A moment hierarchy for Mn₁₃ as a centred truncated tetrahedron

Sites 1…12 are Mn²⁺ (s = 5/2); site 13 is Mn³⁺ (s = 2). H = Σ J Sᵢ·Sⱼ over 30 bonds (model values, cm⁻¹):
J = −4 on 1–13, 2–13, 3–13, 4–13, 5–13, 6–13, 7–13, 8–13, 9–13, 10–13, 11–13, 12–13
J = 1 on the path 1–2–…–12, 1–11, 1–12, 2–4, 3–9, 5–7, 6–12, 8–10
It has 1.1×10¹⁰ states and 24 site symmetries. Enclose its ground-state energy E₀.

Bounds are rounded outwards (lower ones down, upper ones up). Gaps and percentages come from the printed bounds.

Luttinger–Tisza. As a matrix, J + diag(μ) ⪰ 0 for μ = 2 on {1…12} and 38.4 on {13}. Then H + ½Σ μSᵢ² is a sum of squares, and E₀ ≥ −½Σ μ s(s+1) = −½(12×2×8.75 + 38.4×6) ≥ −220.20. With s² instead, unentangled states have ⟨H⟩ ≥ −151.80.

Or split H into solvable pieces and their symmetry images, and add up the minima. S(A) sums the spins on the sites A:
  0.5 S(1,11,12)² ≥ 0.5×(1/2)×(3/2) = 0.375; likewise S(2,3,4)², S(5,6,7)² and S(8,9,10)²
  S₁·S₂ ≥ −(5/2)×(5/2 + 1) = −8.75; likewise S₃·S₉, S₄·S₅, S₆·S₁₂, S₇·S₈ and S₁₀·S₁₁
  −4 S₁·S₁₃ ≥ −4×(5/2)×2 = −20 [12 images]
Subtract the squares' s(s+1) terms, 6×8.75 = 52.5. So E₀ ≥ 4×0.375 − 6×8.75 − 12×20 − 52.5 = −343.5.

From above, couple spins of sizes a and b to c (a ⊗ b → c), step by step. In a coupled state Sᵢ acts as gᵢS(A) (projection theorem), with g = 1 at first. Joining A to B adds the energy K times the product S(A)·S(B), where K = Σ J gᵢgⱼ over the bonds between them:
  Align S(1,4,7,10) to 10: g = 1/4.
  Align S(2,5,8,11) to 10: g = 1/4.
  Align S(3,6,9,12,13) to 12: g = 1/6 for s = 2 and 5/24 for s = 5/2, inner bonds 2×1×6.25 − 4×4×5 = −67.5.
  S(1,4,7,10) with S(2,5,8,11), 10 ⊗ 10 → 10: product (110 − 110 − 110)/2 = −55, K = 8×1×(1/4)×(1/4) = 0.5, energy −27.5; g scales by 1/2 and 1/2.
  S(1,2,4,5,7,8,10,11) with S(3,6,9,12,13), 10 ⊗ 12 → 22: product (506 − 110 − 156)/2 = 120, K = 8×1×(1/8)×(5/24) − 8×4×(1/8)×(1/6) = −11/24, energy −55.
So E₀ ≤ −67.5 − 27.5 − 55 = −150, with S = 22.

Matrix-product states of spin 21 keeping 10, 30, 100 and 300 multiplets (27 s) certify E₀ ≤ −152.17, −154.87, −155.55 and −155.62. From below, minimize ⟨H⟩ over moments that obey ⟨O†O⟩ ≥ 0 for O in a growing span of operators, and two commutator conditions that any ground state meets. Quadratics are Sᵢ·Sⱼ, Sᵢ×Sⱼ and the symmetric traceless tensors SᵢᵃSⱼᵇ (also with i = j). Gaps are relative to the best trial energy, −155.62:
  the identity and the 13 spins, which is Luttinger–Tisza with the best μ (6 moments, <0.1 s): E₀ ≥ −220.20, gap 41%
  + quadratics on the 30 bonds (78 moments, 0.1 s): E₀ ≥ −163.81, gap 5.3%
  + quadratics on all 78 pairs (160 moments, 0.3 s): E₀ ≥ −159.50, gap 2.5%
  + ⟨[H, Sᵢ·Sⱼ×Sₖ]⟩ = 0 (160 moments, 0.2 s): E₀ ≥ −159.42, gap 2.4%
  + ⟨[O†, [H, O]]⟩ ≥ 0 (160 moments, 0.7 s): E₀ ≥ −159.03, gap 2.2%
  + Sᵢ(Sⱼ·Sₖ) and Sᵢ·Sⱼ×Sₖ on connected sites (1387 moments, 7 s): E₀ ≥ −157.34, gap 1.1%
So −12.104 ≤ E₀/13 ≤ −11.970. Entanglement gains at least −151.8 + 155.62 = 3.82 cm⁻¹, and the enclosure's width, 1.72, is 45% of that.

The quadratics gain 60.7 in reaching −159.50. That bound falls to −173.38 (23% of the gain lost) without Sᵢ·Sⱼ, falls to −216.80 (94% of the gain lost) without Sᵢ×Sⱼ and falls to −159.54 (under 1% of the gain lost) without the tensors.

Uncertified mean ⟨Sᵢ·Sⱼ⟩ in the last relaxation (trial state in brackets):
  distance 1: −2.27 (−1.54) on 6 pairs like 1–2, −0.01 (0.47) on 12 pairs like 1–11, 2.99 (3.17) on 12 pairs like 1–13
  distance 2: 4.18 (4.18) on 24 pairs like 1–3, 0.38 (0.94) on 12 pairs like 1–5, 2.21 (2.46) on 12 pairs like 1–7
The pieces' gap of 121% arises as the trial state's unrounded correlations give 0.5 S(1,11,12)² ≈ 15 against 0.375, S₁·S₂ ≈ −1.5 against −8.75 and −4 S₁·S₁₃ ≈ −12.7 against −20.

With ⟨H⟩ at most the trial energy, quadratics and commutators certify that in any ground state ⟨Sᵢ·Sⱼ⟩, averaged over the 12 pairs like 1–13, is in [2.32, 3.65], out of [−7, 5]. Likewise 270.4 ≤ S(S+1) ≤ 593.6, so the total spin is between 16 and 23.